Ground-state bootstrap of two planar rotors with ferromagnetic coupling

The angles φⱼ have period 2π, and nⱼ = −i ∂/∂φⱼ has no cut-off. H = n₁² + n₂² + V, with
  V = −cos 2φ₁ − 6 cos(φ₁ − φ₂) − cos 2φ₂.
Bound the ground energy E₀ on both sides.

Bounds are rounded outwards (lower ones down, upper ones up). Gaps and growth factors come from the printed numbers.

The ground state is invariant under (φ₁, φ₂) → (−φ₁, −φ₂), (φ₁, φ₂) → (φ₁ + π, φ₂ + π) and (φ₁, φ₂) → (φ₂, φ₁). For an angle θ, write i[H, θ] = 2κm with [θ, m] = i, and V′ = i[m, V]. The stationarity of m sin tθ is the recursion 2κt⟨m cos tθ m⟩ = ⟨V′ sin tθ⟩ − ½κt³⟨cos tθ⟩. For instance, at t = 1:
  θ = 2φ₁: κ = 4, m = 0.5n₁, V′ = sin 2φ₁ + 3 sin(φ₁ − φ₂)
    ⟨m cos θ m⟩ = (1 − 4⟨cos 2φ₁⟩ + 3⟨cos(φ₁ + φ₂)⟩ − ⟨cos 4φ₁⟩ − 3⟨cos(3φ₁ − φ₂)⟩)/16
  θ = φ₁ − φ₂: κ = 2, m = 0.5n₁ − 0.5n₂, V′ = sin 2φ₁ + 6 sin(φ₁ − φ₂) − sin 2φ₂
    ⟨m cos θ m⟩ = 0.75 + 0.25⟨cos(φ₁ + φ₂)⟩ − 0.25⟨cos(φ₁ − φ₂)⟩ − 0.125⟨cos(3φ₁ − φ₂)⟩ − 0.75⟨cos(2φ₁ − 2φ₂)⟩ − 0.125⟨cos(φ₁ − 3φ₂)⟩

For a real periodic F, H is the local energy ε = (H exp F)/exp F plus a positive form in the operators ∂ⱼ − ∂ⱼF. Take
  F = 0.2 cos 2φ₁ + 0.8 cos(φ₁ − φ₂) + 0.2 cos 2φ₂
  ∂₁F = −0.4 sin 2φ₁ − 0.8 sin(φ₁ − φ₂)
  ∂₂F = 0.8 sin(φ₁ − φ₂) − 0.4 sin 2φ₂
  ε = −0.8 − 0.2 cos 2φ₁ − 0.64 cos(φ₁ + φ₂) − 4.4 cos(φ₁ − φ₂) − 0.2 cos 2φ₂ + 0.08 cos 4φ₁ + 0.32 cos(3φ₁ − φ₂) + 0.64 cos(2φ₁ − 2φ₂) + 0.32 cos(φ₁ − 3φ₂) + 0.08 cos 4φ₂
A sum of squares proves ε ≥ −4.89, so E₀ ≥ −4.89. With more harmonics,
  F = 0.07 cos 2φ₁ + 0.39 cos(φ₁ + φ₂) + 1.49 cos(φ₁ − φ₂) + 0.07 cos 2φ₂ − 0.08 cos(2φ₁ − 2φ₂)
  ε = −2.4174 − 0.6976 cos 2φ₁ + 0.3628 cos(φ₁ + φ₂) − 2.6524 cos(φ₁ − φ₂) − 0.6976 cos 2φ₂ + 0.0098 cos 4φ₁ + 0.0546 cos(3φ₁ + φ₂) + 0.2086 cos(3φ₁ − φ₂) + 0.1521 cos(2φ₁ + 2φ₂) + 1.5801 cos(2φ₁ − 2φ₂) + 0.0546 cos(φ₁ + 3φ₂) + 0.2086 cos(φ₁ − 3φ₂) + 0.0098 cos 4φ₂ − 0.0224 cos(4φ₁ − 2φ₂) − 0.4768 cos(3φ₁ − 3φ₂) − 0.0224 cos(2φ₁ − 4φ₂) + 0.0256 cos(4φ₁ − 4φ₂)
Now ε ≥ −4.43, so E₀ ≥ −4.43.

At level L, an operator O combines products of up to L of V's exponentials, and of up to L − 1 with one nⱼ. Every state has ⟨O†O⟩ ≥ 0, and the ground state is stationary and has ⟨O†[H, O]⟩ ≥ 0 too. The least and greatest ⟨H⟩ that they allow bound E₀, by exactly checked semidefinite duals. The gap is from the lower bound to the best trial energy, relative to the zero-point energy, E₀ − min V ≈ 3.78.

L | operators | lower, from ⟨O†O⟩ alone | lower | upper | gap | seconds
1 | 9 | −4.60 | −4.54 | none | 0.085 | 0.1
2 | 35 | −4.246 | −4.2214 | −3.09 | 0.0012 | 0.3
3 | 85 | −4.2203 | −4.216866 | −4.05 | 6.3×10⁻⁶ | 2

Trial states give E₀ ≤ −3.90 (a product state) and E₀ ≤ −4.216842 (all |nⱼ| ≤ 15). The bootstrap's upper bound can't pass about −4.173, the ground energy with n shifted by (0, 0.5), whose commutators are the same. With constraints left out at level 2:

restriction | lower | distance from the best trial energy grows by
no exponential multiplies an nⱼ | −4.276 | ×13
only multiples of one term's angle | −4.235 | ×4.0
⟨O†[H, O]⟩ ≥ 0 only at level 1, stationarity kept | −4.242 | ×5.5
no product of two exponentials | −4.261 | ×9.7
no new operator uses 2φ₁ or 2φ₂ | −4.36 | ×31

The constraints bound other means too. The last two columns are uncertified.

mean of | certified at level 2, with ⟨H⟩ ≤ the trial energy | an optimum of ⟨O†O⟩ ≥ 0 at level 1 | product state
cos(φ₁ − φ₂) | [0.8086, 0.8130] | 0.82 | 0.76
cos 2φ₁ | [0.441, 0.484] | 0.50 | 0.59
n₁² | [0.764, 0.814] | 0.65 | 0.92
n₁n₂ | [−0.425, −0.387] | −0.34 | 0 within 10⁻⁴

The harmonic approximation min V + ½Σω, with min V ≈ −8 and ω ≈ 2.83, 5.66, gives −3.755, which is provably too high.